The mixture A₂B₂ in a one-dimensional trap, with contact forces

Two bosons A of mass 2 and two bosons B of mass 1 move in ℝ, each with p²/2m + ½mx² (ħ = ω = 1). A pair at distance r has V = 2δ(r) for AA, V = 4δ(r) for AB and V = −δ(r) for BB. E is the ground-state energy.

Bounds, including those on the pairs' levels, are rounded outwards (lower ones down, upper ones up). The gap and percentages come from the printed numbers.

The total mass is 4 + 2 = 6. Post's identity makes H − 1/2 a sum of pair terms ½wp² + ½kr² + V, with k = mm′/6 and w = (m + m′)²/(6mm′). For gδ(r) the lowest level is η√(wk), where 2Γ(¾ − η/2)/Γ(¼ − η/2) = −γ and γ = g/(w³k)^¼.
pair | number | k | w | √(wk) | γ | η | level ≥
AA | 1 | 2/3 | 2/3 | 0.6667 | 3.000 | 1.1888 | 0.7925
AB | 4 | 1/3 | 3/4 | 0.5000 | 6.53197 | 1.3394 | 0.6697
BB | 1 | 1/6 | 2/3 | 0.33333 | −2.12132 | −2.19804 | −0.7327
So E ≥ 0.5 + 0.7925 + 4 × 0.6697 − 0.7327 = 3.2386.

The internal kinetic energy of A₂ and B₂ can be reshared, since any normalized mix of pᵢ − P/N, pⱼ − P′/N′ and two species' relative momentum is conjugate to r, with P and P′ their total momenta. A share s from N bosons of total mass M gives like pairs w = 4s/M, and n unlike pairs √w = Σ√(s(N − 1)²/Mn) + √((M + M′)²/6MM′n). A gives 0.55 (was 2/3) to AA and 0.45 (was 1/3) to AB; B gives 0.37 (was 2/3) to AB and 0.63 (was 1/3) to BB (30 ms to optimize).
pair | w, rounded down | √(wk) | γ | η | level ≥
AA | 0.55 × 1 ≥ 0.55000 | 0.6055 | 3.4656 | 1.2223 | 0.7401
AB | [√(0.45 × 1/16) + √(0.37 × 1/8) + √(3/16)]² ≥ 0.66549 | 0.4710 | 7.145 | 1.3521 | 0.6368
BB | 0.63 × 2 ≥ 1.2600 | 0.45826 | −1.31601 | −0.75435 | −0.3457
Now E ≥ 0.5 + 0.7401 + 4 × 0.6368 − 0.3457 = 3.4416.

From above take exp(−½Σar²), with a = 0.33 for AA, 0.053 for AB and 0.53 for BB. A pair has ⟨r²⟩ = (1/2)R and ⟨δ⟩ = 1/√(πR), where R is its resistance in a network of conductances a. Modes within A have stiffness 2 × 0.33 + 2 × 0.053 = 0.766 and within B have stiffness 2 × 0.053 + 2 × 0.53 = 1.166. Energies are rounded up.
pair | R | (1/4)a(1/m + 1/m′) | (1/4)kR | ⟨V⟩ | all such pairs
AA | 2/0.766 ≈ 2.611 | 0.0825 | 0.4352 | 0.6984 | 1.2161
AB | (1/2)/0.766 + (1/2)/1.166 + 1/0.2120 ≈ 5.799 | 0.0199 | 0.4833 | 0.9372 | 5.7616
BB | 2/1.166 ≈ 1.7153 | 0.2650 | 0.0715 | −0.4307 | −0.0942
With the centre of mass, E ≤ 7.3835.

So 3.4416 ≤ E ≤ 7.3835. The gap 3.9419 is 81% of the trial state's Σ|⟨V⟩| = 4.88, and resharing closed 5% of Post's. Gaussians of the unrounded widths overshoot the reshared levels by totals of 0.4462 for AA, 3.2496 for AB and 0.1701 for BB, leaving 0.0760 for the trial state's extra kinetic energy and rounding. Repulsion wins, as E is above the free 2.

Changing only AB gives:
V for AB | A's share to AB | Post | reshared | upper
−4δ(r) | 0.994 | −42.096 | −32.527 | −16.023
2δ(r) | 0.37 | 2.977 | 3.217 | 5.313
8δ(r) | 0.5 | 3.392 | 3.579 | 10.704